The total spin of the ground state of a Heisenberg magnet on a star with five arms

Site i has spin sᵢ and spin vector Sᵢ (ħ = 1). How large can the total spin of a ground state be, and how much does a larger spin cost?
  (a) H = S₁·S₂ + S₁·S₃ + S₁·S₄ + S₁·S₅ + S₁·S₆, with spin 5/2 on site 1; 1/2 on sites 2, 3, 4, 5 and 6
  (b) H = S₁·S₂ + S₁·S₃ + S₁·S₄ + S₁·S₅ + S₁·S₆, with spin 3/2 on site 1; 1/2 on sites 2, 3, 4, 5 and 6

(a) First take the state with
  S₂ + S₃ + S₄ + S₅ + S₆ (spin 5/2) and S₁ coupled to spin 0, with scalar product −35/4
In a group of sites at its largest spin p, Sᵢ acts as sᵢ/p times the group's spin, and an inner bond gives sᵢsⱼ. This gives ⟨H⟩ = −7/4 − 7/4 − 7/4 − 7/4 − 7/4 = −35/4 = −8.75.

Two groups of sites whose spins add up to p and q have, at total spin S, a scalar product of at least [S(S+1) − p(p+1) − q(q+1)]/2. When a block's field μ equals one of its allowed values of S, S(S+1)/2 − μS is least there. A multiplet of spin 1 or more has a member with Σᵢ Sᵢᶻ ≥ 1. On it, write H as the sum of the left sides in
  S₁·(S₂ + S₃ + S₄ + S₅ + S₆) − (S₁ + S₂ + S₃ + S₄ + S₅ + S₆)ᶻ ≥ (2 − 2·(35/4))/2 − 1 = −35/4
  Σᵢ Sᵢᶻ ≥ 1
The shared terms add up: −1 + 1 = 0 for S₁ᶻ, S₂ᶻ, S₃ᶻ, S₄ᶻ, S₅ᶻ, S₆ᶻ. So its energy is at least −31/4 = −7.75.

Every ground state therefore has spin 0, and reaching spin 1 costs at least −31/4 + 35/4 = 1. Numerically (uncertified) the two energies are −8.750 and −7.750, so that is all of the true cost.

(b) First take the state with
  S₂ + S₃ + S₄ + S₅ + S₆ (spin 5/2) and S₁ coupled to spin 1 up, with scalar product −21/4 and ⟨S₁ᶻ⟩ = −3/4, ⟨S₂ᶻ⟩ = ⟨S₃ᶻ⟩ = ⟨S₄ᶻ⟩ = ⟨S₅ᶻ⟩ = ⟨S₆ᶻ⟩ = 7/20
The moments follow from a rule: if spins p and q are coupled to total spin S with Sᶻ = S, the first has the mean z component [S(S+1) + p(p+1) − q(q+1)]/(2S + 2). This gives ⟨H⟩ = −21/20 − 21/20 − 21/20 − 21/20 − 21/20 = −21/4 = −5.25.

A multiplet of spin 2 or more has a member with Σᵢ Sᵢᶻ ≥ 2. On it, write H as the sum of the left sides in
  S₁·(S₂ + S₃ + S₄ + S₅ + S₆) − 2(S₁ + S₂ + S₃ + S₄ + S₅ + S₆)ᶻ ≥ (6 − 15/4 − 35/4)/2 − 4 = −29/4
  2Σᵢ Sᵢᶻ ≥ 4
Here −1·2 + 2 = 0 for S₁ᶻ, S₂ᶻ, S₃ᶻ, S₄ᶻ, S₅ᶻ, S₆ᶻ. So its energy is at least −13/4 = −3.25.

Every ground state therefore has spin at most 1, and reaching spin 2 costs at least −13/4 + 21/4 = 2. Numerically the two energies are −5.250 and −3.250, so that is all of the true cost.